Ising model on the trillium lattice, with J₁, J₂, J₃, J₄, J₅ and h

The infinite trillium lattice has sites (2,1,−1), (0,0,0), (−1,2,1), (1,−1,2), repeated with periods (4,0,0), (0,4,0) and (0,0,4), with metric R² = x² + y² + z². Each site has a spin σ = ±1, and H = Σ J σᵢσⱼ − Σ h σᵢ, counting each pair once, with couplings labelled by symmetry class.

class | R² | example | pairs per site
1 | 6 | (2,1,−1) to (0,0,0) | 3
2 | 14 | (0,0,0) to (3,2,1) | 6
3 | 16 | (0,0,0) to (4,0,0) | 3
4 | 22 | (0,0,0) to (−3,3,2) | 3
5 | 30 | (0,0,0) to (−5,2,1) | 6

Bound the ground-state energy per site, E₀, for (J₁, J₂, J₃, J₄, J₅, h) = (3, −1, 1, 1, −1, 2), (8, 3, 1, 1, 1, 22) and (10, −1, 4, 2, 1, 85).

With spatial averages M = ⟨σ⟩ and C = ⟨σᵢσⱼ⟩, the energy per site is E = 3J₁C₁ + 6J₂C₂ + 3J₃C₃ + 3J₄C₄ + 6J₅C₅ − hM. An inequality that holds in every state of a small cluster can be averaged over all the cluster's symmetry images. That makes it a linear constraint on these moments in any configuration, periodic or not. Below, a, b, c, … are the values on a cluster's sites, in order, and brackets give the classes of their pairs. Each step adds a constraint that the last optimum violates, and minimizes E again. The steps were picked from a wider search, with the final certificate known.

For (3, −1, 1, 1, −1, 2), E = −2M + 9C₁ − 6C₂ + 3C₃ + 3C₄ − 6C₅. Term by term, E ≥ −29 at the moments (M, C₁, C₂, C₃, C₄, C₅) = (1, −1, 1, −1, −1, 1).
On the pair a (2,1,−1), b (0,0,0) [in class 1], L₁ = ⟨(1−a)(1−b)⟩ = 1 − 2M + C₁ ≥ 0. It was −2 at the last optimum; now linear programming gives E ≥ −27 at (0, −1, 1, −1, −1, 1).
On the triangle a (−2,1,−1), b (0,0,0), c (3,2,1) [ab in class 1; bc in 2; ac in 5], ⟨(a+b−c)²⟩ = 3 + 2C₁ − 2C₂ − 2C₅ ≥ 1, as the sum is odd, so L₂ = 1 + C₁ − C₂ − C₅ ≥ 0. It was −2; now E ≥ −15 at (0, −1, 1, −1, −1, −1).
On (2,1,−1), (0,0,0), (4,0,0) [ab, ac in 1; bc in 3], (a+b+c)² ≥ 1 gives L₃ = 1 + 2C₁ + C₃ ≥ 0. It was −2; now E ≥ −13 at (1/2, 0, 1, −1, −1, 0).
On (1,−1,−2), (4,0,0), (−1,2,1) [ab in 2; ac in 4; bc in 5], (a−b+c)² ≥ 1 gives L₄ = 1 − C₂ + C₄ − C₅ ≥ 0. It was −1; now E ≥ −10 at (1/2, 0, 1, −1, 0, 0).
On (0,0,0), (4,0,0), (2,1,3) [ac, bc in 2; ab in 3], (a+b−c)² ≥ 1 gives L₅ = 1 − 2C₂ + C₃ ≥ 0. It was −2, but (1/2, 0, 0, −1, 0, 1) still reaches −10.
On (4,0,0), (−1,−2,1), (1,3,2) [ac in 4; ab, bc in 5], (a−b+c)² ≥ 1 gives L₆ = 1 + C₄ − 2C₅ ≥ 0. It was −1; now E ≥ −29/3 at (1/3, −1/3, 1/3, −1/3, −1/3, 1/3).
On the tetrahedron a (−2,1,−1), b (0,0,0), c (3,2,1), d (1,−1,2) [ab, bd in 1; bc, cd in 2; ad in 4; ac in 5], ⟨(a+b−c+d−1)²⟩ = 5 − 4M + 4C₁ − 4C₂ + 2C₄ − 2C₅ ≥ 1, so L₇ = 2 − 2M + 2C₁ − 2C₂ + C₄ − C₅ ≥ 0. It was −2/3; now E ≥ −9 at (0, −1/3, 1/3, −1/3, −1/3, 1/3).
The certificate is E + 9 = 2L₂ + (5/2)L₃ + L₄ + (1/2)L₅ + L₆ + L₇, in which no term is negative. From above, a search of periodic cells suggests σ = −1 only where 2x + y + z ≡ 0, 5, 7 mod 8 (8-site cell). Per cell 16 of 24, 16 of 48, 16 of 24, 16 of 24 and 16 of 48 pairs are antiparallel, which matches the optimum, so E₀ = −9.
Relative to the ordering energy (a uniformly random configuration’s energy minus this one’s), 9, the gap went 222%, 200%, 67%, 44%, 11%, 11%, 7.4%, 0, and dropping one constraint reopens it to 44% (L₂), 56% (L₃), 5.6% (L₄), 5.6% (L₅), 11% (L₆) or 7.4% (L₇). For general couplings the multipliers are (2J₁ − 4J₂ − 4J₃ − 4J₄ − 4J₅ − h)/2 on L₂, (4J₁ + 4J₂ + 4J₃ + 4J₄ + 4J₅ − h)/4 on L₃, J₁ − 2J₂ − 2J₃ + 4J₄ + 4J₅ − h on L₄, (8J₃ + h − 4J₁ − 4J₂ − 4J₄ − 4J₅)/4 on L₅, (4J₂ + 4J₃ + h − 2J₁ − 2J₄ − 8J₅)/2 on L₆ and h/2 on L₇. Varying h alone, the proof holds for 0 ≤ h ≤ 3.

For (8, 3, 1, 1, 1, 22), E = −22M + 24C₁ + 18C₂ + 3C₃ + 3C₄ + 6C₅. With L₁ to L₇, E ≥ −48 at (0, −1, −1, 1, −1, −1).
On (−2,1,−1), (0,0,0), (−1,2,1) [all pairs in class 1], (a+b+c)² ≥ 1 gives L₈ = 1 + 3C₁ ≥ 0. It was −2; now E ≥ −130/3 at (1/3, −1/3, −1, −1/3, −1, −1).
On (0,0,0), (3,2,1) [in class 2], L₉ = ⟨(1−a)(1−b)⟩ = 1 − 2M + C₂ ≥ 0. It was −2/3; now E ≥ −36 at (0, −1/3, −1, −1/3, −1, −1).
On the sites of L₂, (a+b+c)² ≥ 1 gives L₁₀ = 1 + C₁ + C₂ + C₅ ≥ 0. It was −4/3; now E ≥ −83/3 at (1/6, −1/3, −2/3, −1/3, −1, 0).
On the tetrahedron a (0,0,0), b (3,2,1), c (1,3,2), d (2,1,3) [bc, bd, cd in 1; ab, ac, ad in 2], ⟨(a+b+c+d−1)²⟩ = 5 − 8M + 6C₁ + 6C₂ ≥ 1, so L₁₁ = 2 − 4M + 3C₁ + 3C₂ ≥ 0. It was −5/3; now E ≥ −23 at (1/2, 0, 0, −1, −1, −1).
On a (2,1,−1), b (4,0,0), c (0,4,0), d (−1,2,1), e (3,2,1), f (1,−1,2), g (1,3,2), k (2,1,3), l (0,0,4), add these lines, whose means follow the arrows:
  −(a + b + c + d + f + l) − 2(e + g + k) → −12M
  2(eg + ek + gk) + ab + ae + be + cd + cg + dg + fk + fl + kl → 15C₁
  ad + af + ag + bk + ce + df + dk + ef + gl → 9C₂
  ak + de + fg → 3C₃
  bg + ck + el → 3C₄
  al + bd + cf → 3C₅
Over 2⁹ states the least sum is −7, so L₁₂ = 7 − 12M + 15C₁ + 9C₂ + 3C₃ + 3C₄ + 3C₅ ≥ 0. It was −8; now E ≥ −15 at (1/2, 0, 0, −1/3, 1, −1).
On (−6,1,−1), (0,0,0), (−1,2,1) [bc in 1; ac in 5; ab in a further class 7′, with R² = 38], (a+b+c)² ≥ 1 gives 1 + C₁ + C₅ + C₇′ ≥ 0. On (0,−4,0), (4,0,0), (−1,2,1) [bc in 5; ab in a further class 6′, with R² = 32; ac in 7′], (b+c−a)² ≥ 1 gives 1 + C₅ − C₆′ − C₇′ ≥ 0. On the tetrahedron a (−4,0,0), b (0,0,0), c (0,4,0), d (1,−1,2) [bd in 1; ab, bc in 3; ad, cd in 5; ac in 6′], ⟨(a−b+c+d−1)²⟩ = 5 − 4M − 2C₁ − 4C₃ + 4C₅ + 2C₆′ ≥ 1, so 2 − 2M − C₁ − 2C₃ + 2C₅ + C₆′ ≥ 0. Adding these three cancels C₆′ and C₇′ and leaves 4 − 2M − 2C₃ + 4C₅ ≥ 0, or L₁₃ = 2 − M − C₃ + 2C₅ ≥ 0. It was −1/6; now E ≥ −284/19 at (9/19, 1/57, −1/19, −23/57, 1, −55/57).
On the sites of L₁₂, add:
  −(b + c + e + g + k + l) − 2(a + d + f) → −12M
  ab + ae + be + cd + cg + dg + eg + ek + fk + fl + gk + kl → 12C₁
  2(ad + af + df) + ac + ag + bf + bk + ce + dk + dl + ef + gl → 15C₂
  ak + de + fg → 3C₃
  al + bd + cf → 3C₅
Over 2⁹ states the least sum is −7, so L₁₄ = 7 − 12M + 12C₁ + 15C₂ + 3C₃ + 3C₅ ≥ 0. It was −64/19; now E ≥ −100/7 at (1/7, −1/3, −1/7, 17/21, 1/21, −11/21).
The certificate is E + 100/7 = (2/7)L₈ + (3/7)L₁₀ + (10/7)L₁₁ + L₁₂ + (6/7)L₁₃ + (2/7)L₁₄. Take σ = −1 only where z ≡ 0, 1, 4 mod 7 (28-site cell). Per cell 56 of 84, 96 of 168, 8 of 84, 40 of 84 and 128 of 168 pairs are antiparallel, which matches the optimum, so E₀ = −100/7.
Relative to the ordering energy, 100/7, the gap went 236%, 203%, 152%, 94%, 61%, 5.0%, 4.6%, 0, and dropping one constraint reopens it to 1.2% (L₈), 0.21% (L₁₀), 4.5% (L₁₁), 35% (L₁₂), 5.0% (L₁₃) or 4.6% (L₁₄). As M = 1/7 − (1/7)L₈ + (9/7)L₁₀ + (2/7)L₁₁ − (3/7)L₁₃ − (1/7)L₁₄, any configuration within ε of E₀ has 1/7 − (1/2)ε ≤ M ≤ 1/7 + 3ε.

For (10, −1, 4, 2, 1, 85), E = −85M + 30C₁ − 6C₂ + 12C₃ + 6C₄ + 6C₅. With L₁ to L₁₄, E ≥ −7093/111 at (73/111, 35/111, 35/111, −41/111, −1, −95/111).
On (0,0,0), (4,0,0) [in class 3], L₁₅ = ⟨(1−a)(1−b)⟩ = 1 − 2M + C₃ ≥ 0. It was −76/111; now E ≥ −6773/123 at (65/123, 7/123, 47/123, 7/123, −1, −29/41).
On (0,0,0), (−3,3,2) [in class 4], L₁₆ = ⟨(1−a)(1−b)⟩ = 1 − 2M + C₄ ≥ 0. It was −130/123; now E ≥ −4441/87 at (37/87, −13/87, 37/87, −13/87, −13/87, −25/29).
On (0,0,0), (−5,2,1) [in class 5], L₁₇ = ⟨(1−a)(1−b)⟩ = 1 − 2M + C₅ ≥ 0. It was −62/87; now E ≥ −2141/45 at (17/45, −11/45, 17/45, −11/45, −11/45, −11/45).
On the sites of L₁₁, ⟨(b+c+d−a−1)²⟩ = 5 − 4M + 6C₁ − 6C₂ ≥ 1, so L₁₈ = 2 − 2M + 3C₁ − 3C₂ ≥ 0. It was −28/45; now E ≥ −183/4 at (5/12, −1/6, 2/9, −1/6, −1/6, −1/6).
On a (2,1,−1), b (0,0,0), c (4,0,0), d (3,−2,1), e (3,2,1), f (5,−1,2), g (1,3,2), k (0,0,4), add:
  2g − 4(c + d + e) − 6(a + b + f + k) → −34M
  2ab + ac + ae + cd + ce + cf + df → 8C₁
  ad + bd + be + ef − (ag + bg + gk) → C₂
  2bk + bc + de → 4C₃
  2af + dk + ek → 4C₄
  2(ak + bf + fk) → 6C₅
  ck − fg → 0, in a further class 6, with R² = 32
Over 2⁸ states the least sum is −15, so L₁₉ = 15 − 34M + 8C₁ + C₂ + 4C₃ + 4C₄ + 6C₅ ≥ 0. It was −47/18; now E ≥ −561/13 at (5/13, −3/13, 7/39, −3/13, −7/39, 3/13).
On a (1,−1,−2), b (1,3,−2), c (−2,1,−1), d (2,1,−1), e (0,0,0), f (4,0,0), g (−1,2,1), k (3,2,1), l (1,−1,2), add:
  −(b + l) − 7(c + f) − 8(a + d + e + g + k) → −56M
  2(ad + ae + ce + cg + de + df + dk + eg + fk) → 18C₁
  2(dg + ek) + ac + af − (bc + fl) → 4C₂
  2(cd + ef + gk) + ab + al → 8C₃
  2(ag + ak) + bf + cl → 6C₄
  2(ck + fg) → 4C₅
Over 2⁹ states the least sum is −24, so L₂₀ = 12 − 28M + 9C₁ + 2C₂ + 4C₃ + 3C₄ + 2C₅ ≥ 0. It was −58/39; now E ≥ −1315/31 at (19/31, 7/31, 15/31, 7/31, 7/31, 9/31).
The certificate is E + 1315/31 = (333/31)L₁ + (204/31)L₁₅ + (69/62)L₁₆ + (163/62)L₁₈ + (51/62)L₁₉ + (33/62)L₂₀. Take σ = −1 only at (−1,2,−3), (5,−1,−2), (0,0,0), (3,−2,1), (2,1,3), (4,4,4), (1,3,6), (−2,5,7), with periods (8,0,0), (0,8,0), (0,0,12) (48-site cell). Per cell 48 of 144, 64 of 288, 48 of 144, 48 of 144 and 80 of 288 pairs are antiparallel, and the moments are (2/3, 1/3, 5/9, 1/3, 1/3, 4/9), so −1315/31 ≤ E₀ ≤ −124/3. The gap, (51/62)·(8/9) + (33/62)·(2/3) = 101/93, comes from L₁₉ = 8/9 and L₂₀ = 2/3. The search did not close it.
Relative to the ordering energy, 124/3, the gap went 55%, 33%, 23%, 15%, 11%, 4.4%, 2.6%, and dropping one constraint widens it to 6.2% (L₁), 6.5% (L₁₅), 3.0% (L₁₆), 5.2% (L₁₈), 3.1% (L₁₉) or 4.4% (L₂₀). The simpler choice of σ = −1 only at (1,3,−2), (0,−4,0), (0,0,0), (3,−2,1), (1,7,2), (−2,1,3), with periods (4,0,4), (4,8,−4), (−4,8,4) (32-site cell) has moments (5/8, 1/4, 11/24, 7/24, 1/4, 17/48), so the certificate's nonzero terms are L₁₅ = 1/24, L₁₈ = 1/8, L₁₉ = 1/2 and L₂₀ = 7/24, and it lies (204/31)·(1/24) + (163/62)·(1/8) + (51/62)·(1/2) + (33/62)·(7/24) = 145/124 above the lower bound.

The searches whose results were kept took 3 s.